Two-electron density-matrix bounds for H₂CCHBO with C2–H3 at 2.2 Å, (8e, 8o)

The model geometry is planar Cs, with these bond lengths in Å: B–O 1.21; B–C1 1.53; C1–C2 1.34; C1–H1 1.09; C2–H2 1.09; C2–H3 1.09. Angles: O–B–C1 180°, B–C1–C2 122°, H1–C1–C2 119°, H2–C2–C1 122°, H3–C2–C1 122°. Dihedral: B–C1–C2–H2 0°. From there C2–H3 is set to 2.2 Å, the pieces moving rigidly. H is the Coulomb Hamiltonian of 8 electrons in the 8 natural orbitals of a ¹A′ CASSCF/cc-pVDZ solution, with 10 inner orbitals (10 a′) kept full. This finite model is defined by its integrals in double precision, and its lower bounds say nothing about the continuum.

Orbitals (Cs labels; main atomic weights):
1 (a″): π(B–O); O 2p 72%, B 2p 25%
2 (a′): in-plane π(B–O); O 2p 75%, B 2p 24%
3 (a″): π(C1–C2); C1 2p 49%, C2 2p 46%
4 (a′): σ(C2–H3); H3 1s 50%, C2 2p 38%
5 (a′): σ*(C2–H3); H3 1s 50%, C2 2p 37%
6 (a″): π*(C1–C2); C2 2p 53%, C1 2p 38%
7 (a′): in-plane π*(B–O); B 2p 65%, O 2p 21%, non-valence 12%
8 (a″): π*(B–O, B–C1); B 2p 57%, O 2p 17%, non-valence 15%

The determinant Φ with occupations |22220000⟩ lies at −176.8743 hartree. E is H's lowest singlet eigenvalue, in millihartree (mEh) from there, and −E will be called the correlation energy. How closely does each positivity condition bound E, and what does it forbid?

Energy bounds are rounded outwards (lower ones down, upper ones up). The gaps and percentages that follow come from the printed numbers, and are rounded down where marked ≥.

⟨H⟩ is linear in the one- and two-electron density matrices (the moments), so its minimum under conditions that every state obeys is a lower bound, here certified in interval arithmetic. The minimizing moments are called the optimum. With annihilators a, occupations n = a†a and their total N, ⟨B†B⟩ ≥ 0 for any linear combination B of monomials aa (D), a†a† (Q) or a†a (G). For aaa (T1) or a†aa (T2), the three-electron terms cancel in ⟨B†B + BB†⟩ ≥ 0. The moments are spin-invariant, and obey the sum rules ⟨X(N − 8)⟩ = ⟨XS_z⟩ = 0 for X = 1 or a†a. So the 8 electrons form 10 singlet and 18 triplet pairs, as do the 8 holes. The 580 distinct moments fill blocks of these sizes.
operators | A′ | A″
D, Q, spin 0 | 20 | 16
D, Q, spin 1 | 12 | 16
G, spin 0 | 32 | 32
G, spin 1 | 32 | 32
T1, spin 1/2 | 84 | 84
T1, spin 3/2 | 28 | 28
T2, spin 1/2 | 256 | 256
T2, spin 3/2 | 112 | 112

H couples Φ by V = 180 mEh to a function with occupations |22202000⟩ that lies Δ = 343 above it, so those two alone reach about Δ/2 − √(V² + Δ²/4) = −77. Full CI (900 ¹A′ functions) gives a state Ψ with the leading weights |22220000⟩ 0.770, |22202000⟩ 0.137, |22020200⟩ 0.033, |11220011⟩ 0.011, |22111100⟩ 0.010, |20220020⟩ 0.0090 and occupations 1.960, 1.958, 1.901, 1.689, 0.311, 0.102, 0.042, 0.037. Ψ proves E ≤ −180.079 and is numerically exact, so a lower bound's gap to that is its own slack. Among cheaper upper bounds, CISD (81 functions) gives −157, CISDT (289 functions) gives −158 and CISDTQ (611 functions) gives −178.86.

In the ladder, Pauli caps each spin orbital at one electron. An eigenvalue is the least value of a condition's mean square over B with coefficients of norm 1, and the last column has those below −10⁻⁵ of the next two conditions, at each optimum.
conditions | E ≥ | gap | gap over −E | seconds | eigenvalues
D | −5226 | 5045.921 | 2802% | 0.3 | Q −3.0, G −12
D+Pauli | −5065 | 4884.921 | 2713% | 0.3 | Q −1.0, G −6.0
DQ | −1934 | 1753.921 | 974% | 0.4 | G −3.0, T1 −0.50
DG | −189.90 | 9.821 | 5.5% | 0.6 | Q −0.049, T1 −0.047
DQG | −187.48 | 7.401 | 4.1% | 0.7 | T1 −0.016, T2 −0.024
DQG+T1 | −182.83 | 2.751 | 1.5% | 1.4 | T2 −0.0036
DQG+T2 | −180.742 | 0.663 | 0.37% | 8.4 | T1 −0.00002
DQG+T1+T2 | −180.740 | 0.661 | 0.37% | 9.6 | –

D alone lets orbital 1 [π(B–O)] hold 3.13 electrons, and Pauli closes 3.2% of the D gap.

The D+Pauli optimum violates Q, for example on orbital 2 [in-plane π(B–O)]. For B = a†₂↑a†₂↓, B†B = (1−n₂↑)(1−n₂↓) = 1 − n₂↑ − n₂↓ + n₂↑n₂↓ has the mean 0.012 in Ψ, but −0.610 in that optimum. In all, Q closes 64% of the D+Pauli gap. Imposing this inequality alone gives E ≥ −4807, or 8.2% of the gain from Q.

The DQ optimum violates G, for example on orbitals 1 [π(B–O)], 3 [π(C1–C2)] and 6 [π*(C1–C2)]. Take B₁ = a†₁↑a₃↓ and B₂ = a†₁↑a₆↓.
rounded mean of | Ψ | DQ
B₁†B₁ = (1−n₁↑)n₃↓ = n₃↓ − n₁↑n₃↓ | 0.018 | −0.167
B₂†B₂ = (1−n₁↑)n₆↓ = n₆↓ − n₁↑n₆↓ | 0.003 | −0.235
B₁†B₂ = (1 − n₁↑)a†₃↓a₆↓ | 0.000 | −0.700
The last column's −0.235 for B₂ is already impossible, and the cross term makes it worse. For B = B₁ + B₂, ⟨B†B⟩ = −0.167 − 0.235 − 2×0.700 = −1.802, against 0.021 in Ψ. In all, G closes 99.6% of the DQ gap. Imposing this 2×2 block alone gains next to nothing. All of G on these 3 orbitals gives E ≥ −1929, or 0.3% of the gain from G.

The DG optimum violates Q, for example on orbitals 3 [π(C1–C2)], 4 [σ(C2–H3)] and 5 [σ*(C2–H3)]. Take B₁ = a†₅↑a†₅↓, B₂ = a†₄↑a†₄↓ and B₃ = a†₃↑a†₃↓.
rounded mean of | Ψ | DG
B₁†B₁ = (1−n₅↑)(1−n₅↓) = 1 − n₅↑ − n₅↓ + n₅↑n₅↓ | 0.839 | 0.837
B₂†B₂ = (1−n₄↑)(1−n₄↓) = 1 − n₄↑ − n₄↓ + n₄↑n₄↓ | 0.150 | 0.150
B₃†B₃ = (1−n₃↑)(1−n₃↓) = 1 − n₃↑ − n₃↓ + n₃↑n₃↓ | 0.043 | 0.049
B₁†B₂ = a₅↓a₅↑a†₄↑a†₄↓ = a†₄↑a†₄↓a₅↓a₅↑ | −0.355 | −0.359
B₁†B₃ = a₅↓a₅↑a†₃↑a†₃↓ = a†₃↑a†₃↓a₅↓a₅↑ | −0.005 | −0.064
B₂†B₃ = a₄↓a₄↑a†₃↑a†₃↓ = a†₃↑a†₃↓a₄↓a₄↑ | 0.003 | −0.017
For B = B₁ + 2B₂ + B₃, the last column gives ⟨B†B⟩ = 0.837 + 4×0.150 + 0.049 − 4×0.359 − 2×0.064 − 4×0.017 = −0.146, against 0.064 in Ψ. In all, Q closes 25% of the DG gap. Imposing this 3×3 block alone gives E ≥ −189.56, or 14% of the gain from Q. All of Q on these 3 orbitals gives E ≥ −189.40, or 21% of that gain.

The DQG optimum violates T1, for example on orbitals 3 [π(C1–C2)], 4 [σ(C2–H3)], 5 [σ*(C2–H3)] and 6 [π*(C1–C2)]. Take B₁ = a₅↓a₅↑a₃↑ and B₂ = a₆↓a₅↑a₄↑ (braces are anticommutators).
rounded mean of | Ψ | DQG
{B₁†, B₁} = n₃↑n₅↑n₅↓ + (1−n₃↑)(1−n₅↑)(1−n₅↓) = 1 − n₃↑ − n₅↑ − n₅↓ + n₃↑n₅↑ + n₃↑n₅↓ + n₅↑n₅↓ | 0.180 | 0.175
{B₂†, B₂} = n₄↑n₅↑n₆↓ + (1−n₄↑)(1−n₅↑)(1−n₆↓) | 0.006 | 0.000
{B₁†, B₂} = [n₅↑ + (1−n₅↑)]a†₃↑a†₅↓a₆↓a₄↑ = a†₃↑a†₅↓a₆↓a₄↑ | 0.031 | 0.040
In the last column B₂ has a mean square of about zero, which by Cauchy–Schwarz leaves no room for such a cross term. For B = B₁ − 3B₂, ⟨B†B + BB†⟩ = 0.175 + 9×0.000 − 6×0.040 = −0.065, against 0.048 in Ψ. In all, T1 closes 63% of the DQG gap. Imposing this 2×2 block alone gives E ≥ −186.75, or 16% of the gain from T1. All of T1 on these 4 orbitals gives E ≥ −185.72, or 38% of that gain.

The DQG optimum violates T2, for example on orbitals 3 [π(C1–C2)], 4 [σ(C2–H3)], 5 [σ*(C2–H3)] and 6 [π*(C1–C2)]. Take B₁ = a†₄↓a₅↓a₃↑ and B₂ = a†₄↓a₆↓a₄↑.
rounded mean of | Ψ | DQG
{B₁†, B₁} = n₃↑(1−n₄↓)n₅↓ + (1−n₃↑)n₄↓(1−n₅↓) = n₄↓ − n₃↑n₄↓ + n₃↑n₅↓ − n₄↓n₅↓ | 0.180 | 0.174
{B₂†, B₂} = n₄↑(1−n₄↓)n₆↓ + (1−n₄↑)n₄↓(1−n₆↓) | 0.006 | 0.001
{B₁†, B₂} = [(1−n₄↓) + n₄↓]a†₃↑a†₅↓a₆↓a₄↑ = a†₃↑a†₅↓a₆↓a₄↑ | 0.031 | 0.040
In the last column the cross term's size exceeds the Cauchy–Schwarz limit √(0.174×0.001) = 0.013. For B = B₁ − 3B₂, ⟨B†B + BB†⟩ = 0.174 + 9×0.001 − 6×0.040 = −0.057, against 0.048 in Ψ. In all, T2 closes 91% of the DQG gap. Imposing this 2×2 block alone gives E ≥ −186.98, or 7.4% of the gain from T2. All of T2 on these 4 orbitals gives E ≥ −185.47, or 30% of that gain.

The DQG+T1 optimum violates T2, for example on orbitals 3 [π(C1–C2)], 4 [σ(C2–H3)], 5 [σ*(C2–H3)], 6 [π*(C1–C2)] and 7 [in-plane π*(B–O)]. Take B₁ = a†₆↓a₄↑a₃↑, B₂ = a†₃↓a₆↑a₄↑, B₃ = a†₃↓a₇↑a₃↑ and B₄ = a†₄↓a₅↑a₄↑, with {B₃†, B₄} = 0.
rounded mean of | Ψ | DQG+T1
{B₁†, B₁} = n₃↑n₄↑(1−n₆↓) + (1−n₃↑)(1−n₄↑)n₆↓ = n₆↓ + n₃↑n₄↑ − n₃↑n₆↓ − n₄↑n₆↓ | 0.80642 | 0.80006
{B₂†, B₂} = (1−n₃↓)n₄↑n₆↑ + n₃↓(1−n₄↑)(1−n₆↑) | 0.17799 | 0.18362
{B₃†, B₃} = n₃↑(1−n₃↓)n₇↑ + (1−n₃↑)n₃↓(1−n₇↑) | 0.00661 | 0.00681
{B₄†, B₄} = n₄↑(1−n₄↓)n₅↑ + (1−n₄↑)n₄↓(1−n₅↑) | 0.00627 | 0.00633
{B₁†, B₂} = [n₄↑ + (1−n₄↑)]a†₃↑a†₃↓a₆↓a₆↑ = a†₃↑a†₃↓a₆↓a₆↑ | −0.19663 | −0.19709
{B₁†, B₃} = −[n₃↑ + (1−n₃↑)]a†₃↓a†₄↑a₇↑a₆↓ = −a†₃↓a†₄↑a₇↑a₆↓ | 0.00379 | 0.00842
{B₁†, B₄} = [n₄↑ + (1−n₄↑)]a†₃↑a†₄↓a₆↓a₅↑ = a†₃↑a†₄↓a₆↓a₅↑ | 0.05400 | 0.05610
{B₂†, B₃} = [(1−n₃↓) + n₃↓]a†₄↑a†₆↑a₇↑a₃↑ = a†₄↑a†₆↑a₇↑a₃↑ | −0.00094 | −0.00215
{B₂†, B₄} = −[n₄↑ + (1−n₄↑)]a†₄↓a†₆↑a₅↑a₃↓ = −a†₄↓a†₆↑a₅↑a₃↓ | −0.03130 | −0.03178
For B = B₁ − 3B₂ − 2B₃ − 24B₄, the last column gives ⟨B†B + BB†⟩ = 0.80006 + 9×0.18362 + 4×0.00681 + 576×0.00633 + 6×0.19709 − 4×0.00842 − 48×0.05610 − 12×0.00215 − 144×0.03178 = −0.02010, against 0.10043 in Ψ. In all, T2 closes 76% of the DQG+T1 gap. Imposing this 4×4 block alone gains next to nothing. All of T2 on these 5 orbitals gives E ≥ −182.69, or 6.7% of the gain from T2.

The optima's moments, here and above, are uncertified. In this selection, n with no arrow counts both spins, and S is an orbital's spin.
rounded mean of | Ψ | DQG+T1+T2 | DQG+T1 | DQG | DQ
n₁ | 1.960 | 1.959 | 1.957 | 1.954 | 1.000
n₂ | 1.958 | 1.957 | 1.955 | 1.953 | 1.000
n₃ | 1.901 | 1.900 | 1.898 | 1.890 | 1.000
n₄ | 1.689 | 1.689 | 1.689 | 1.687 | 1.000
n₅ | 0.311 | 0.311 | 0.312 | 0.319 | 1.000
n₆ | 0.102 | 0.103 | 0.106 | 0.112 | 1.000
n₇ | 0.042 | 0.043 | 0.045 | 0.045 | 1.000
n₈ | 0.037 | 0.038 | 0.039 | 0.040 | 1.000
a†₅↑a†₅↓a₄↓a₄↑ | −0.355 | −0.354 | −0.354 | −0.358 | −0.001
a†₆↑a†₆↓a₃↓a₃↑ | −0.197 | −0.197 | −0.197 | −0.205 | −0.073
a†₇↑a†₇↓a₂↓a₂↑ | −0.106 | −0.107 | −0.109 | −0.112 | 0.000
S₂·S₇ | −0.012 | −0.012 | −0.013 | −0.012 | 0.000
S₁·S₈ | −0.010 | −0.009 | −0.010 | −0.009 | 0.007

So −180.740 ≤ E ≤ −180.079. CISD provably holds at least 157/187.48 ≥ 83.7% of the correlation energy by DQG, and 157/180.740 ≥ 86.8% by DQG+T1+T2.